Charge transfer with four strictly correlated electrons on 9 sites of a simple cubic lattice

A finite lattice model has four electrons, at most one per site. The sites are A (0,0,0), B (0,0,1), C (2,0,0), D (3,0,0), E (2,1,0), F (3,1,0), G (2,0,1), H (3,1,1), J (2,1,2). The Coulomb pair energy 100/r is rounded to w = 100, 71, 58, 50, 45, 41, 33, 32, 30 at squared distances r² = 1, 2, 3, 4, 5, 6, 9, 10, 11. For 0 ≤ x ≤ 0.7 the mean occupations are ρ = A 0.2 + x, B 0.1 + x, C 0.6, D 1 − x, E 0.4, F 0.7 − x, G 0.4, H 0.4, J 0.2. A plan is a mixture of configurations (lists of occupied sites) with these means, and V(x) is the least mean repulsion of any plan.

The pair energies are
    B  C   D   E   F   G   H  J
A 100 50  33  45  32  45  30 33
B     45  32  41  30  50  32 41
C        100 100  71 100  58 45
D             71 100  71  71 41
E                100  71  71 50
F                     58 100 45
G                         71 71
H                            71

Lower bounds. For a potential u on the sites, let c be the least of repulsion minus summed u over the 126 configurations. Averaging over a plan gives V(x) ≥ c + Σ u_i ρ_i(x), a line of slope u_A + u_B − u_D − u_F. Each u below is optimal at the stated x, and a configuration that attains c is in brackets.
1. At x = 0, u = (6, 0, 156, 165, 138, 167, 111, 122, 24) has c = 341 − 451 = −110 (ACFH) and Σuρ = 529.9 − 326x, so V ≥ 419.9 − 326x.
2. At x = 0.7, u = (38, 38, 68, 22, 43, 0, 64, 2, 1) has c = 315 − 146 = 169 (ABCH) and Σuρ = 118 + 54x, so V ≥ 287 + 54x.
3. Lines 1 and 2 cross at x ≈ 0.35, where u = (0, 0, 141, 126, 121, 124, 102, 84, 24) has c = 276 − 289 = −13 (ACFJ) and Σuρ = 425 − 250x, so V ≥ 412 − 250x.
4. Lines 1 and 3 cross at x ≈ 0.10, where u = (6, 0, 156, 139, 135, 138, 111, 96, 24) has c = 342 − 397 = −55 (ACDH) and Σuρ = 472 − 271x, so V ≥ 417 − 271x.
5. Lines 2 and 3 cross at x ≈ 0.41, where u = (52, 52, 95, 75, 75, 73, 78, 60, 0) has c = 328 − 272 = 56 (ABCF) and Σuρ = 283.9 − 44x, so V ≥ 339.9 − 44x.
6. Lines 1 and 4 cross at x ≈ 0.05, where u = (6, 0, 156, 139, 138, 141, 111, 96, 24) has c = 356 − 414 = −58 (ACFG) and Σuρ = 475.3 − 274x, so V ≥ 417.3 − 274x.
7. Lines 3 and 4 cross at x ≈ 0.24, where u = (4, 0, 152, 136, 131, 134, 109, 94, 24) has c = 342 − 386 = −44 (ACDH) and Σuρ = 460.2 − 266x, so V ≥ 416.2 − 266x.
8. Lines 2 and 5 cross at x ≈ 0.54, where u = (46, 46, 86, 69, 51, 43, 69, 36, 0) has c = 315 − 214 = 101 (ABCH) and Σuρ = 226.9 − 20x, so V ≥ 327.9 − 20x.
9. Lines 4 and 7 cross at x = 0.16, where u = (5, 0, 154, 137, 133, 136, 110, 95, 24) has c = 342 − 391 = −49 (ACDH) and Σuρ = 465.6 − 268x, so V ≥ 416.6 − 268x.
10. Lines 3 and 7 cross at x ≈ 0.26, where u = (4, 0, 147, 130, 125, 128, 110, 94, 30) has c = 342 − 375 = −33 (ACDH) and Σuρ = 446.2 − 254x, so V ≥ 413.2 − 254x.
11. Lines 2 and 8 cross at x ≈ 0.55, where u = (38, 38, 72, 26, 43, 0, 64, 2, 1) has c = 315 − 150 = 165 (ABCH) and Σuρ = 124.4 + 50x, so V ≥ 289.4 + 50x.

Upper bounds. At both ends, and wherever the highest line changes, a plan attains it:
x = 0: 0.2 ADFG + 0.2 CDEH + 0.2 CDFJ + 0.1 BCDF + 0.1 CDFH + 0.1 DEFG + 0.1 DEGH costs 0.2·339 + 0.2·471 + 0.2·402 + 0.1·378 + 0.1·500 + 0.1·471 + 0.1·426 = 419.9.
Lines 1 and 6, x = 2.6/52 = 0.05: 0.2 ADFG + 0.2 CDEH + 0.2 CDFJ + 0.15 BCDF + 0.15 DEGH + 0.05 ACFH + 0.05 DEFG costs 0.2·339 + 0.2·471 + 0.2·402 + 0.15·378 + 0.15·426 + 0.05·341 + 0.05·471 = 403.6.
Lines 6 and 4, x = 0.3/3 = 0.1: 0.2 BCDF + 0.2 CDFJ + 0.2 DEGH + 0.1 ACFH + 0.1 ADEG + 0.1 ADFG + 0.1 CDEH costs 0.2·378 + 0.2·402 + 0.2·426 + 0.1·341 + 0.1·336 + 0.1·339 + 0.1·471 = 389.9.
Lines 4 and 9, x = 0.4/3 = 2/15: 7/30 BCDF + 7/30 DEGH + 0.2 CDFJ + 1/6 ADEG + 2/15 ACFH + 1/30 ACDH costs (7/30)·378 + (7/30)·426 + 0.2·402 + (1/6)·336 + (2/15)·341 + (1/30)·342 = 5713/15.
Lines 9 and 7, x = 0.4/2 = 0.2: 0.3 ADEG + 0.2 BCFH + 0.2 CDFJ + 0.1 ACDH + 0.1 BCDF + 0.1 DEGH costs 0.3·336 + 0.2·336 + 0.2·402 + 0.1·342 + 0.1·378 + 0.1·426 = 363.
Lines 7 and 10, x = 3/12 = 0.25: 0.4 ADEG + 0.25 BCFH + 0.2 CDFJ + 0.1 BCDH + 0.05 ACDH costs 0.4·336 + 0.25·336 + 0.2·402 + 0.1·338 + 0.05·342 = 349.7.
Lines 10 and 3, x = 1.2/4 = 0.3: 0.4 ADEG + 0.2 BCDH + 0.2 BCFH + 0.1 ACFJ + 0.1 CDFJ costs 0.4·336 + 0.2·338 + 0.2·336 + 0.1·276 + 0.1·402 = 337.
Lines 3 and 5, x = 72.1/206 = 0.35: 0.35 ADEG + 0.25 BCDH + 0.2 ACFJ + 0.1 BCFH + 0.05 BCFG + 0.05 BDEH costs 0.35·336 + 0.25·338 + 0.2·276 + 0.1·336 + 0.05·354 + 0.05·318 = 324.5.
Lines 5 and 8, x = 12/24 = 0.5: 0.3 ABCH + 0.2 ACFJ + 0.2 ADEG + 0.2 BDEG + 0.1 BCDH costs 0.3·315 + 0.2·276 + 0.2·336 + 0.2·336 + 0.1·338 = 317.9.
Lines 8 and 11, x = 38.5/70 = 0.55: 0.4 ABCH + 0.25 BDEG + 0.15 ACFJ + 0.15 ADEG + 0.05 ACDJ costs 0.4·315 + 0.25·336 + 0.15·276 + 0.15·336 + 0.05·302 = 316.9.
Lines 11 and 2, x = 2.4/4 = 0.6: 0.4 ABCH + 0.2 ADEG + 0.2 BDEG + 0.1 ABCJ + 0.1 ACFJ costs 0.4·315 + 0.2·336 + 0.2·336 + 0.1·314 + 0.1·276 = 319.4.
x = 0.7: 0.4 ABCH + 0.2 ABCJ + 0.2 ADEG + 0.1 ABEG + 0.1 BDEG costs 0.4·315 + 0.2·314 + 0.2·336 + 0.1·352 + 0.1·336 = 324.8.
Mixing neighbouring plans attains it in between, so V is exact throughout. Its greatest sag below its end-to-end chord is 47.85, and relative to that the largest gap was 39% with 2 lines, 26% with 3 or 4, 2.0% with 5 to 7 and 0.40% with 8 to 10.

At a kink two potentials are optimal, so their difference stops a combination of counts n from fluctuating:
x | slope | in every optimal plan
0.05 | −326 → −274 | n(DFH) = 2
0.1 | −274 → −271 | n(EF) = 1
2/15 | −271 → −268 | 2n(BJ) + n(AGH) = 2
0.2 | −268 → −266 | n(BJ) − n(CEF) = −1
0.25 | −266 → −254 | 12n(J) + 7n(G) + 6n(ABH) + n(C) = 13
0.3 | −254 → −250 | 2n(B) − n(CJ) − 2n(G) − 3n(H) = −2, and also n(BGJ) = 1
0.35 | −250 → −44 | 76n(AB) − 22n(CE) − 27n(DF) = 27, and also n(AB) = 1
0.5 | −44 → −20 | 2n(J) − n(CG) − 6n(EH) − 8n(F) = −7, and also n(EFH) = 1
0.55 | −20 → 50 | 9n(J) + 3n(G) − 6n(C) − 26n(H) − 35n(DF) = −32, and also n(DFH) = 1
0.6 | 50 → 54 | n(CD) = 1
For any bias b between −250 and −44, V(x) − bx is least at x = 0.35.